Which occupied and virtual blocks of T1 and T2 matter: 8 electrons in 7 orbitals of acrolein with its C1–C2 bond stretched to 2.70 Å

Acrolein (C₃H₄O, SMILES C=CC=O, with its heavy atoms numbered from the left), with its C1–C2 bond stretched from 1.33 to 2.70 Å. It lies in the xy plane. Bond lengths in Å: C2–C3 1.46. We keep 8 electrons in 7 localized RHF/6-31G* orbitals, and freeze the other 22. Filled in the mean field: 1 = σ(C2–C3), 2 = sp(C1), 3 = p(O), 4 = πz(C2–C3). Empty: 5 = pz(C1), 6 = p(C2), 7 = σ*(C2–C3).

H = Σ h_pq E_pq + ½ Σ (pq|rs)(E_pq E_rs − δ_qr E_ps), where E_pq = a_p†a_q + b_p†b_q, and a and b annihilate up and down electrons. Our bounds are for this finite model, defined by these rounded integrals, with h_pq = h_qp, (pq|rs) = (qp|rs) = (rs|pq) and all others zero. Repulsion integrals under 8 were replaced by their mean field. All energies are in millihartree.
h11 = −3496, h22 = −2270, h33 = −2519, h44 = −2731, h55 = −1854, h66 = −2714, h77 = −2443, h12 = 12, h13 = 38, h16 = −43, h17 = −78, h23 = −45, h26 = 214, h27 = −64, h36 = 73, h37 = −103, h45 = 73, h67 = 104
(11|11) = 715, (11|22) = 223, (11|33) = 299, (11|44) = 496, (11|55) = 174, (11|66) = 487, (11|77) = 639, (22|22) = 594, (22|33) = 133, (22|44) = 235, (22|55) = 509, (22|66) = 319, (22|77) = 213, (33|33) = 708, (33|44) = 247, (33|55) = 114, (33|66) = 229, (33|77) = 347, (44|44) = 493, (44|55) = 185, (44|66) = 475, (44|77) = 460, (55|55) = 603, (55|66) = 246, (55|77) = 168, (66|66) = 601, (66|77) = 456, (77|77) = 629
(14|14) = 61, (16|16) = 43, (17|17) = 146, (25|25) = 59, (26|26) = 54, (36|36) = 15, (37|37) = 30, (46|46) = 25, (47|47) = 27, (67|67) = 31
(11|12) = −15, (11|13) = 8, (11|16) = 34, (11|17) = 9, (11|23) = 10, (11|26) = −67, (11|27) = 23, (11|36) = −20, (11|37) = 54, (11|45) = −31, (11|67) = 16, (22|13) = 9, (22|16) = −22, (22|17) = 29, (22|26) = 88, (22|27) = −20, (22|36) = −23, (22|37) = 15, (22|45) = 22, (22|67) = −17, (33|12) = −9, (33|13) = −21, (33|16) = 15, (33|17) = −50, (33|23) = −8, (33|26) = −25, (33|27) = 14, (33|36) = 64, (33|37) = −80, (33|45) = −13, (44|13) = 14, (44|16) = 11, (44|17) = 66, (44|23) = 9, (44|26) = −64, (44|27) = 11, (44|36) = −26, (44|37) = 35, (44|45) = −30, (44|67) = 14, (55|16) = −14, (55|17) = 18, (55|26) = 92, (55|27) = −19, (55|36) = −16, (55|37) = 10, (55|45) = 31, (55|67) = −12, (66|13) = 21, (66|17) = 107, (66|23) = 12, (66|26) = −74, (66|36) = −43, (66|37) = 37, (66|45) = −24, (77|12) = −13, (77|16) = 20, (77|17) = −25, (77|23) = 8, (77|26) = −62, (77|27) = 24, (77|36) = −10, (77|37) = 45, (77|45) = −28, (77|67) = 13
(12|16) = −11, (12|17) = 11, (13|17) = 24, (14|47) = 23, (16|17) = −8, (16|67) = 32, (17|26) = −19, (17|36) = −19, (25|56) = 17, (26|27) = −9, (26|45) = 13, (36|37) = −16

We want the energy E of the lowest singlet to within 0.4, using only some blocks of the three-index conditions. A block takes each factor from one class of the mean field's orbitals: occupied (o), {1,2,3,4}; virtual (v), {5,6,7}. The variational 2-RDM (two-electron reduced density matrix) lower bound, or bootstrap, is a semidefinite program. Its unknowns are the one- and two-body moments (expectation values), and it minimizes ⟨H⟩ under conditions that the true state meets. The moments that it finds, the minimizer, need not be those of any state. They can be taken real, and averaged over spin rotations and the changes of orbitals' signs that leave H unchanged. We start with the sum rules ⟨N⟩ = 8, ⟨E_pq N⟩ = 8⟨E_pq⟩ and ⟨S²⟩ = 0, and with ⟨O†O⟩ ≥ 0 for every O that removes two electrons (the P condition), adds two (Q) or moves one (G). At each step we try further conditions, shortlist them, and from that list keep the cheapest that meets the target, or else the cheapest that gains at least nine tenths as much as the best. A new block can be a matrix of its own, or share one with other blocks, which adds the entries between them. If it joins the last matrix that we kept, we count only the rise in cost.

For orbital 1, say, α1 = a1†a1, β1 = b1†b1, α1′ = 1 − α1, n1 = E11, m1 = 2 − n1, q1 = n1 − 1, S1 is its spin, and z1 and s1 project on zero and single occupation. A configuration lists the number of electrons in each orbital. The upper bound comes from a trial state, here the lowest singlet eigenvector, at −13203.700. Its main configurations, with their weights rounded down, are 2121110 51.6%, 2221100 32.5%, 2222000 8.6%, 2121101 3.1%, 2122010 1.7%, 2021120 0.46%. Numbers are computed in floating point unless they are called proved. Proved bounds are rounded outwards. Unproved energies and gains can be off by 1 in their last digit, as we round them so that they add up. Working uses the printed numbers, an expectation value given without working uses the unrounded moments, and a 0 may be a small number rounded.

Step 1. P, Q and G give −13214.083, which leaves a gap of 10.383. We show a few of the moments, rounded, in units of 10⁻⁴. We mostly pick ones that differ a lot from the trial state's, or that a test below depends on.
moment | meaning | trial state | minimizer
s5 | pz(C1) singly occupied | 8899 | 8674
S2·S4 | spin correlation of sp(C1) and πz(C2–C3) | −2195 | −1694
S4·S5 | spin correlation of πz(C2–C3) and pz(C1) | −5786 | −6147
S5·S6 | spin correlation of pz(C1) and p(C2) | −2068 | −1587
E54 | an electron from πz(C2–C3) to pz(C1) | 3336 | 3009
E62 | an electron from sp(C1) to p(C2) | −5195 | −5112
E42E65 | electrons from sp(C1) to πz(C2–C3) and from pz(C1) to p(C2) | 59 | −422
Against the trial state, the minimizer changes the terms of H that move no electrons by +7.34. Among the others, it saves most on moving an electron from πz(C2–C3) to pz(C1) (−5.04), then an electron from sp(C1) to p(C2) (−3.47), then a pair from sp(C1) to p(C2) (−3.13).

To find the numbered tests, we scan thousands of simple three-index inequalities at the minimizer, and pick a few that it breaks, favouring short ones with a large estimated gain.

Erdahl's T2 condition is ⟨O†O + OO†⟩ ≥ 0 for any sum O of products of a creator followed by two annihilators. The three-body terms cancel.
(1) This tests the spins and occupations of sp(C1), πz(C2–C3) and pz(C1) with the T2 operators u = b5†a4a5 and v = b2†a2a4, writing (u,v) for ⟨u†v + vu†⟩.
(u,u) = ⟨α4α5β5′ + α4′α5′β5⟩ = ⟨½ s5 + ⅔ S4·S5⟩ = ½(8674) + ⅔(−6147) = 239
(v,v) = ⟨α2β2′α4 + α2′β2α4′⟩ = ⟨½ m2 − z2 + ⅔ S2·S4⟩ = ½(5663) − 201 + ⅔(−1694) ≈ 1501
(u,v) = ⟨a2†b5†b2a5⟩ = ⟨−⅔ S2·S5⟩ = −⅔(1343) ≈ −895
For O = 3u + 2v, (O,O) = 9(239) + 4(1501) + 12(−895) = −2585, which is impossible. The trial state gives 431.

T1 is like T2, but for products of three annihilators.
(2) This tests the amplitude for moving two electrons from sp(C1) and pz(C1) to πz(C2–C3) and p(C2) with the T1 operators u = b2a4a5, v = a4b4a6 and w = a2a4b5.
(u,u) = ⟨β2α4α5 + β2′α4′α5′⟩ = ⟨¼ + ¼ q4 + ¼ q5 − ¼ m2q4 − ¼ m2q5 + ¼ q4q5 − ⅓ S2·S4 − ⅓ S2·S5 + ⅓ S4·S5⟩ = 237
(v,v) = ⟨α4β4α6 + α4′β4′α6′⟩ = ⟨½ − ½ q4 − ½ s4 + ½ q4n6⟩ = 82
(w,w) = ⟨α2α4β5 + α2′α4′β5′⟩ = ⟨¼ + ¼ q4 + ¼ q5 − ¼ m2q4 − ¼ m2q5 + ¼ q4q5 + ⅓ S2·S4 − ⅓ S2·S5 − ⅓ S4·S5⟩ = 3205
(u,v) = ⟨−a6†b4†b2a5⟩ = ⟨−⅓ E42E65 − ⅙ E62E45⟩ = 182
(u,w) = ⟨−a2†b5†b2a5⟩ = ⟨⅔ S2·S5⟩ = 895
(v,w) = ⟨a6†b4†b5a2⟩ = ⟨⅙ E42E65 + ⅓ E62E45⟩ = −153
For O = 6u − 5v − 2w, (O,O) = 36(237) + 25(82) + 4(3205) − 60(182) − 24(895) + 20(−153) = −12058, which is impossible. The trial state gives 4138.

A condition's cost is its number of Lagrange multipliers: one for an equation or inequality, and r(r + 1)/2 for each spin block with r rows, which makes 3724 for P, Q and G. Its least eigenvalue is that of its matrix at the current minimizer, in the moments' units, with a row for each distinct product of operators. Its gain is the rise in the bound when we add it and solve again.
condition | cost | least eigenvalue | gain
T1 on ooo | 220 | 1237 | 0.000
T1 on oov | 1347 | −263 | 1.888
T1 on ovv | 744 | −276 | 2.397
T1 on vvv | 37 | 1252 | 0.000
T2 on o†oo | 2380 | −16 | 0.095
T2 on o†ov | 5832 | −253 | 2.081
T2 on o†vv | 744 | 1157 | 0.000
T2 on v†oo | 1347 | 1157 | 0.000
T2 on v†ov | 3294 | −259 | 2.163
T2 on v†vv | 423 | 0.69 | 0.000
We keep T1 on ovv, and the gap falls to 7.986.

Step 2.
moment | meaning | trial state | minimizer
q4 | excess electrons in πz(C2–C3) | 1048 | 1327
s5 | pz(C1) singly occupied | 8899 | 8621
E54 | an electron from πz(C2–C3) to pz(C1) | 3336 | 3486
E54m4 | an electron from πz(C2–C3) to pz(C1), times holes in πz(C2–C3) | −394 | −525
E52E24 | electrons from sp(C1) to pz(C1) and from πz(C2–C3) to sp(C1) | 67 | 675

(3) This tests the amplitude for moving an electron from πz(C2–C3) to pz(C1) with the T2 operators u = b4†a2a5, v = b4†a2a4 and w = b5†a2a4.
(u,u) = ⟨α2β4′α5 + α2′β4α5′⟩ = ⟨¼ − ¼ q4 + ¼ q5 + ¼ m2q4 − ¼ m2q5 − ¼ q4q5 + ⅓ S2·S4 + ⅓ S2·S5 + ⅓ S4·S5⟩ = 130
(v,v) = ⟨α2α4β4′ + α2′α4′β4⟩ = ⟨½ s4 + ⅔ S2·S4⟩ = 2965
(w,w) = ⟨α2α4β5′ + α2′α4′β5⟩ = ⟨¼ + ¼ q4 − ¼ q5 − ¼ m2q4 + ¼ m2q5 − ¼ q4q5 + ⅓ S2·S4 + ⅓ S2·S5 + ⅓ S4·S5⟩ = 1229
(u,v) = ⟨a5†a4 − a5†a4α2′ − a5†a4β4⟩ = ⟨½ E54m4 − ⅙ E54m2 − ⅙ E52E24⟩ = −659
(u,w) = ⟨−a5†b5†b4a4⟩ = ⟨−½ E54²⟩ = 122
(v,w) = ⟨b5†b4α2′ − b5†b4α4⟩ = ⟨−½ E54 + ½ E54m4 + ⅓ E54m2 − ⅙ E52E24⟩ = −1549
For O = 2u + v + w, (O,O) = 4(130) + 2965 + 1229 + 4(−659) + 4(122) + 2(−1549) = −532, which is impossible. The trial state gives 297.

(4) This tests the amplitude for moving an electron from πz(C2–C3) to pz(C1) with the T2 operators u = E24a4, v = E25a4 and w = E25a5.
(u,u) = ⟨½ − ½ q4 − ½ s4 + ½ m2q4⟩ = 144
(v,v) = ⟨½ − ½ q4 − ½ q5 + ½ m2q4 + ½ m2q5 + ½ q4q5 − 2 S2·S5⟩ = 1845
(w,w) = ⟨½ − ½ q5 − ½ s5 + ½ m2q5⟩ = 1243
(u,v) = ⟨−½ E54m4 + ½ E52E24⟩ = 600
(u,w) = ⟨½ E54²⟩ = −122
(v,w) = ⟨−½ E54 + ½ E54n5 + ½ E54m2 − ½ E52E24⟩ = −1477
For O = u − v − w, (O,O) = 144 + 1845 + 1243 − 2(600) − 2(−122) + 2(−1477) = −678, which is impossible. The trial state gives 161.

From here on we list a block on its own only if its least eigenvalue is negative, and among the six lowest for single blocks. We try only a few shared matrices: up to five that add a block to the last matrix that we kept and, from step 3, up to two that pair new blocks of the other type, T1 or T2. Where there are more to choose from, we compare their least eigenvalues, and favour low ones. We solve with 12 conditions, and list 7.
condition | cost | least eigenvalue | gain
T1 on oov | 1347 | −22 | 0.300
T2 on o†oo | 2380 | −18 | 0.102
T2 on o†ov | 5832 | −11 | 0.151
T2 on v†ov | 3294 | −11 | 0.101
T1 on ovv and ooo in one matrix | 988 | −34 | 0.514
T1 on ovv and oov in one matrix | 3291 | −142 | 2.392
T1 on ovv and vvv in one matrix | 337 | −67 | 0.285
The last addition has cut the gain of T1 on oov from 1.888 to 0.300. We keep T1 on ovv and oov in one matrix, and the gap falls to 5.594.

Step 3.
moment | meaning | trial state | minimizer
S2·S4 | spin correlation of sp(C1) and πz(C2–C3) | −2195 | −2018
S5·S6 | spin correlation of pz(C1) and p(C2) | −2068 | −1896
E54 | an electron from πz(C2–C3) to pz(C1) | 3336 | 3678
E71 | an electron from σ(C2–C3) to σ*(C2–C3) | −440 | −441
E64E56 | electrons from πz(C2–C3) to p(C2) and from p(C2) to pz(C1) | −71 | −365

(5) This tests the amplitude for moving an electron from πz(C2–C3) to pz(C1) with the T2 operators u = E64a4, v = E65a5 and w = E64a5.
(u,u) = ⟨½ + ½ q4 − ½ s4 − ½ q4n6⟩ = 1114
(v,v) = ⟨½ + ½ q5 − ½ s5 − ½ q5n6⟩ = 167
(w,w) = ⟨½ + ½ q4 + ½ q5 + ½ q4q5 − ½ q4n6 − ½ q5n6 − 2 S4·S6⟩ = 2093
(u,v) = ⟨½ E54²⟩ = −131
(u,w) = ⟨½ E54 − ½ E54m4 − ½ E54n6 − ½ E64E56⟩ = 1526
(v,w) = ⟨½ E54n5 + ½ E64E56⟩ = −401
For O = 5u − 5v − 4w, (O,O) = 25(1114) + 25(167) + 16(2093) − 50(−131) − 40(1526) + 40(−401) = −5017, which is impossible. The trial state gives 3641.

We solve with 12 conditions, and list 5.
condition | cost | least eigenvalue | gain
T2 on o†ov | 5832 | −0.73 | 0.001
T1 on ovv, oov and ooo in one matrix | 2020 | −165 | 1.888
T1 on ovv, oov and vvv in one matrix | 739 | −147 | 1.628
T2 on o†oo and o†ov in one matrix | 15508 | −57 | 0.480
T2 on o†ov and o†vv in one matrix | 10608 | −51 | 0.260
We keep T1 on ovv, oov and ooo in one matrix, and the gap falls to 3.706.

Step 4.
moment | meaning | trial state | minimizer
q4 | excess electrons in πz(C2–C3) | 1048 | 1210
S2·S4 | spin correlation of sp(C1) and πz(C2–C3) | −2195 | −2046
S5·S6 | spin correlation of pz(C1) and p(C2) | −2068 | −1925
E54 | an electron from πz(C2–C3) to pz(C1) | 3336 | 3617
E62E54 | electrons from sp(C1) to p(C2) and from πz(C2–C3) to pz(C1) | −3909 | −4550
Against the trial state, the minimizer changes the terms of H that move no electrons by +4.76. Among the others, it saves most on moving two electrons from sp(C1) and πz(C2–C3) to pz(C1) and p(C2) (−1.67), then an electron from πz(C2–C3) to pz(C1) (−1.34), then an electron from σ(C2–C3) to σ*(C2–C3) (−1.09).

We solve with 10 conditions, and list 3.
condition | cost | least eigenvalue | gain
T1 on ovv, oov, ooo and vvv in one matrix | 903 | −18 | 0.561
T2 on v†ov and v†vv in one matrix | 5985 | −10 | 0.048
T2 on o†oo and o†ov in one matrix | 15508 | −7.7 | 0.071
We keep T1 on ovv, oov, ooo and vvv in one matrix, and the gap falls to 3.145.

In one more step we solve with 8 conditions, but the one that we would keep narrows the gap by only 1%. We stop without it.

T2′ extends T2 by letting each of its two squares add its own single annihilators, on any of the same orbitals, to O.
These four additions cost 6958, and fall short of the target. For comparison, P, Q and G would leave 3.145 with all of T1 at a cost of 6958, or 1.183 with all of T2′ at a cost of 74781.

For the conditions that we kept, the Lagrange multipliers write H as a constant plus terms with nonnegative expectation values (a sum-of-squares certificate, too long to print). Rounding them and the trial state, checking in exact arithmetic and rounding the result outwards proves −13206.845 ≤ E ≤ −13203.699.
Evaluating the certificate in the trial state shows where the remaining gap is, rounded so as to add up: 0.122 in P, 0.354 in Q, 1.056 in G and 1.613 in T1 on ovv, oov, ooo and vvv in one matrix.